Is there a gap in a qutrit chain with the moves 02 ↔ 10, 11 ↔ 22 and 12 ↔ 21?

Each site of an infinite chain has the states |0⟩, |1⟩, |2⟩, and H = Σhᵢ, where hᵢ acts on 2 consecutive sites as P₁ + 2P₂ + 3P₃ + (1/2)P₄, with orthogonal projectors on
P₁: |02⟩ − 2|10⟩
P₂: |11⟩ − 2|22⟩
P₃: |12⟩ − 3|21⟩
P₄: the span of |01⟩, |20⟩
Bound Δ, the infimum of the positive spectrum over all finite defects and domain walls between zero-energy states.

All bounds are rounded outwards (lower ones down, upper ones up). The percentage width comes from the printed bounds, as does the percentage after “at least”, which is rounded down.

The moves conserve the count N(1) + N(2). Up to period 3, the repeating pattern on which no term acts is 0.

Upper bounds. H maps a finite defect in such patterns only to other shapes and positions of it, and any positive level among these is at least Δ (z is the Bloch phase per step, tried at ±1). A search of hundreds of defects for low levels gave these examples:
- …000 201 000…, …000 1001 000…, …000 2002 000… and …000 10002 000… form a closed class, which stays in place. On it 5H = [[10,−2,−2,0], [−2,13,0,−2], [−2,0,7,−2], [0,−2,−2,10]]. Here the lowest level is 1.
- …000 11 000…, …000 22 000… and …000 102 000… form a closed class, which travels in steps of 1. On it 10H = [[17,−8,−4], [−8,23,−4z], [−4,−4z⁻¹,20]]. At z = 1 the lowest level is at most 0.8702, a root of 500x³ − 3000x² + 5475x − 2822.
- …000 1 000… and …000 2 000… form a closed class, which stays in place. On it 10H = [[13,−4], [−4,7]]. Here the lowest level is 1/2.

On 3 sites, h₁+h₂ splits the strings on which it acts into connected classes. Those with the lowest nonzero levels are:
002 010: [[2,−4], [−4,13]]/10, characteristic polynomial 10x² − 15x + 1, eigenvalues (15 − √185)/20, (15 + √185)/20
011 022 102 110 220: [[9,−8,0,0,0], [−8,18,−4,0,0], [0,−4,10,−4,0], [0,0,−4,12,−8], [0,0,0,−8,21]]/10, characteristic polynomial 2500x⁵ − 17500x⁴ + 43625x³ − 46600x² + 20781x − 3106, eigenvalues 0.309, 0.557, 1.18, 2.35, …
012 021 101: [[8,−9,0], [−9,29,−4], [0,−4,13]]/10, characteristic polynomial 200x³ − 1000x² + 1232x − 367, eigenvalues 0.443, 1.25, 3.30
020 100: [[7,−4], [−4,8]]/10, characteristic polynomial 10x² − 15x + 4, eigenvalues (15 − √65)/20, (15 + √65)/20
111 122 212 221: [[8,−8,0,−8], [−8,19,−9,0], [0,−9,30,−9], [−8,0,−9,43]]/10, characteristic polynomial 2500x⁴ − 25000x³ + 78075x² − 79500x + 9216, eigenvalues 0.132, 1.83, 3.05, 4.99
112 121 211 222: [[7,−9,0,−8], [−9,30,−9,0], [0,−9,31,−8], [−8,0,−8,32]]/10, characteristic polynomial 2500x⁴ − 25000x³ + 81075x² − 88500x + 9216, eigenvalues 0.116, 2.27, 3.11, 4.51
120 202 210: [[8,0,−9], [0,7,−4], [−9,−4,35]]/10, characteristic polynomial 200x³ − 1000x² + 968x − 253, eigenvalues 0.459, 0.721, 3.82

A short certificate, checked exactly, is M = 0.3{h₁,h₂} + 0.6{h₂,h₃} + 0.1{h₃,h₄} + {h₁,h₃} + {h₁,h₄} + ΣᵢΣ_P aᵢ(P) g(P) Pᵢ ≥ 0, where h = Σg(P) P:
projector | g | a₁, a₂, a₃, a₄ | g − Σa
P₁ | 1 | 0.4, 0.07, 0, 0.14 | 0.39
P₂ | 2 | 0.7, 0.5, 0, 0.41 | 0.39
P₃ | 3 | −0.1, 1.8, 0.8, 0.11 | 0.39
P₄ | 1/2 | 0.01, 0.03, 0.03, 0.04 | 0.39
The anticommutators have total weight 1 at each distance up to 3, as in H², and farther terms commute and have products ≥ 0. So the translates of M add up to at most H² − 0.39H, and Δ ≥ 0.39.

Lower bounds. Let εₘ be the least nonzero level of m consecutive terms with open ends. Terms more than 1 apart commute, so their products are ≥ 0, and ‖h‖ ≤ 3. Squaring the block and adding its translates, as Knabe did, then gives Δ ≥ (mεₘ − 3)/(m − 1), which no length below makes positive. More flexibly, a semidefinite program makes Σᵢⱼhᵢhⱼ/(m − |i − j|) − γΣhᵢ/m + Y⊗1 − 1⊗Y ≥ 0 on the block, where Y acts on the excited states of m − 1 terms, within each class of strings that they connect. Over all translates Y cancels and only distant products are missing, so H² ≥ γH and Δ ≥ γ.
m | largest matrix | εₘ ≥ | in the class of | unknowns in Y | γ | seconds
2 | 5 | 0.0699 | 002 | 5 | fails (≈ −2.0) | 0.03
3 | 12 | 0.0699 | 0002 | 56 | 0.499999 | 0.1
4 | 28 | 0.0699 | 00002 | – | not run | 0.03
5 | 64 | 0.0699 | 000002 | – | not run | 0.07
6 | 144 | 0.0699 | 0000002 | – | not run | 0.2

What mattered at m = 3. Each version of that inequality is limited by a worst block state (uncertified), whose products at distance 0, 1, … add up to about the best γ, in units of its energy. With Y = 0 it has 28, 48, 24% of its energy on successive terms, whereas Y forces equal shares.
version | % of its energy in the leading parts of h | products by distance | γ
Y = 0 | P₃: 54, P₂: 46 | 2.537, −3.349, 0.001 | none
no products beyond distance 1 | P₄: 71, P₁: 19, P₂: 5, P₃: 5 | 0.796, −0.415 | 0.380
full | P₄: 100 | 0.500, ≈0, ≈0 | 0.499999

So 0.499999 ≤ Δ ≤ 1/2, a width of under 0.001% of the upper bound. The level ε₆ ≤ 0.0700, with ≈0, ≈0, ≈0, ≈0, 68, 32% of its energy on successive terms, lies at least 85% below Δ: the ends put it inside the bulk gap.